Exact dimer ground states of a spin-(½, ½, 1) chain with one dimer and a lone spin per cell

Each cell n ∈ ℤ has spins aₙ, bₙ and cₙ of lengths ½, ½ and 1 (ħ = 1), in that order. With Tₙ = aₙ + bₙ,

H = D + λV, D = Σₙ 0.5 Tₙ², V = Σₙ [aₙ·Tₙ₊₁ + 2 bₙ·Tₙ₊₁ + cₙ·Tₙ₊₁ + cₙ·Tₙ].

Singlets on these dimers have energy 0. Bracket the range −λ₋ ≤ λ ≤ λ₊ in which no state is lower.

Bounds are rounded outwards (lower ones down, upper ones up), but values after ≈ are rounded to the nearest. Percentages come from the printed bounds.

If C is a spin, or a sum of spins, outside a dimer of total spin T, and has length at most ℓ, then −r T²/2 ≤ C·T ≤ ℓ T²/2, with r = 1 for ℓ = ½ and ℓ + 1 otherwise, the triplet being the worst case. H ≥ 0 as long as each dimer's term in D pays for its terms in λV.

For λ > 0, the terms of V, grouped by dimer, obey (aₙ₋₁ + bₙ₋₁ + cₙ₋₁ + cₙ)·Tₙ + bₙ₋₁·Tₙ ≥ −(4 + 1) Tₙ²/2, so λ₊ ≥ 1/5. H is also the sum of the translates of

0.38 T₂² + 0.12 T₃² + λ[a₂·T₃ + 0.72 b₁·T₂ + 1.28 b₂·T₃ + 0.6 c₁·T₂ + 0.4 c₂·T₃ + c₂·T₂],

which on b₁…b₃ first turns negative at |λ| = 0.2842 for total spin ½, 0.2732 for 3/2, 0.2723 for 5/2 and 1.6372 for 7/2 (and no sooner for any other), so λ₊ ≥ 0.272.

Any state with ⟨λV⟩ < 0 wins once |λ| > ⟨D⟩/|⟨V⟩|. Trial states that gained little or nothing are left out. As a product state that repeats every two cells, couple a₁ with b₁ to a singlet, so that ⟨a₁·b₁⟩ = −3/4; couple c₁ with a₂ to total spin ½, pointing up, so that ⟨c₁·a₂⟩ = −1, ⟨cᶻ₁⟩ = 2/3 and ⟨aᶻ₂⟩ = −1/6; likewise c₂ with b₂, pointing up. Per cell this has ⟨D⟩ = 7/18 and ⟨V⟩ = −10/9, so λ₊ ≤ 7/20 ≈ 0.3500. The best state of a finite run, with singlets and unpolarized lone spins elsewhere, gives λ₊ ≤ 1/3 on c₁…c₂ (total spin 1), 0.3117 on a₁…c₂ (1), 0.3059 on c₁…c₃ (1), 0.3034 on a₁…c₃ (1) and 0.3028 on c₁…c₄ (2). The shares printed above for b₁…b₃ are rounded, so its optimized bound below is higher. Sharing each term among its copies in a cluster, equally or optimally, gives these lower bounds on λ₊:

best cluster tried of each length | equal shares | optimized | short of 0.3028 by | time
a₁…b₂ | 0.209 | 0.222 | 27% | 0.04 s
a₁…c₂ | 0.194 | 0.254 | 16% | 0.05 s
b₁…b₃ | 0.174 | 0.273 | 9.8% | 0.05 s
b₁…c₃ | 0.232 | 0.2799 | 7.6% | 0.1 s
a₁…c₃ | 0.228 | 0.283 | 6.5% | 0.5 s
b₁…b₄ | 0.200 | 0.288 | 4.9% | 2 s
a₁…b₄ | 0.227 | 0.289 | 4.6% | 11 s

So 0.289 ≤ λ₊ ≤ 0.3028. The lower bound comes from the row a₁…b₄, and the upper from the finite run c₁…c₄, by separate certificates that are not printed.

For λ < 0, the terms of −V, grouped by dimer, obey −(aₙ₋₁ + bₙ₋₁ + cₙ₋₁ + cₙ)·Tₙ − bₙ₋₁·Tₙ ≥ −(3 + 1/2) Tₙ²/2, so λ₋ ≥ 2/7.

As a product state that repeats every cell, point a₁, b₁, c₁ up. Per cell this has ⟨D⟩ = 1 and ⟨V⟩ = 7/2, so λ₋ ≤ 2/7 ≈ 0.2857. So λ₋ = 2/7 exactly.